Young-diagram inequalities for the SU(3) J₂–J₃ chain

For each n ∈ ℤ, the site aₙ has three states (colours), P swaps two sites, and

H = Σₙ [P(aₙ, aₙ₊₂) + P(aₙ, aₙ₊₃)].

Bound the ground-state energy per site, e, in exact rationals.

Bounds and percentage ranges are rounded outwards (lower ends down, upper ends up), but values after ≈ are rounded to the nearest. The gap and percentages come from the printed bounds.

Averaged over n, let x = ⟨P(aₙ, aₙ₊₂)⟩ and y = ⟨P(aₙ, aₙ₊₃)⟩, so that e = x + y. A block here is two groups of sites, with one coupling inside each and one between them. The sum P(A) of all swaps in a group equals Σ(column − row) over the boxes of its Young diagram, which has at most three rows and is written by row lengths. The swaps across are P(A; B) = P(A ∪ B) − P(A) − P(B), and α⊗β → γ gives the diagrams of A, B and A ∪ B. A block's lowest level is a linear inequality on the means, and a linear program combines these.

Single bonds give x ≥ −1 and y ≥ −1, so e ≥ −1 − 1 = −2. Such blocks of three gain nothing in x and y alone.

Blocks of four sites:
- P(a₁, a₆; a₃, a₄) is least for [11]⊗[2] → [211], at −2 + 1 − 1 = −2, tied with [2]⊗[11] → [211] and [2]⊗[2] → [22], so x + y ≥ −1 (the last optimum had −2).
Then e = (x + y) ≥ −1. An optimal point is x = −1, y = 0. Such blocks of five or six gain nothing in x and y alone.

All two-group blocks of up to six among seven consecutive sites, with 6 unknowns, stay at −1.

From above, take products of antisymmetrized blocks. A swap is −1 inside one, and between blocks its mean is the chance of equal colours. Periods of 1, 2, 3 and 4 sites were searched.
- Single sites, repeated every four sites: give colour 1 to a₁, a₄, colour 2 to a₂ and colour 3 to a₃. Then x = 0 and y = (1 + 3×0)/4 = 1/4, so e ≤ 1/4 = 0.25.
- Pairs, repeated every four sites: antisymmetrize a₁a₄ in colours {1, 2} and a₃a₆ in colours {1, 3}. Then x = 1/4 and y = (−2×1 + 2×1/4)/4 = −3/8, so e ≤ −1/8 = −0.125.
- Up to three sites, repeated every three sites: antisymmetrize a₁a₃a₅ in a singlet. Then x = (−2×1 + 1/3)/3 = −5/9 and y = 1/3, so e ≤ −2/9 ≈ −0.2222.

Numerically, weighted clusters of 9 sites certify e ≥ −0.888 (1 s), and a matrix-product state of bond dimension 32 certifies e ≤ −0.593 (2 s). The gap between the rational bounds −1 and −2/9 is 0.778, about 62% of the best upper bound's depth below the infinite-temperature energy of 2/3. By the numerical bounds, the rational lower bound's own error is 14 to 53% of that gap.

The matrix-product state has x = −0.538 and y = −0.055 (uncertified).

With coupling J on the y bonds, e = x + Jy. The inequalities above give:

J | optimal x, y | e ≥
0 to 1 | −1, 0 | −1
1 to 4 | 0, −1 | −J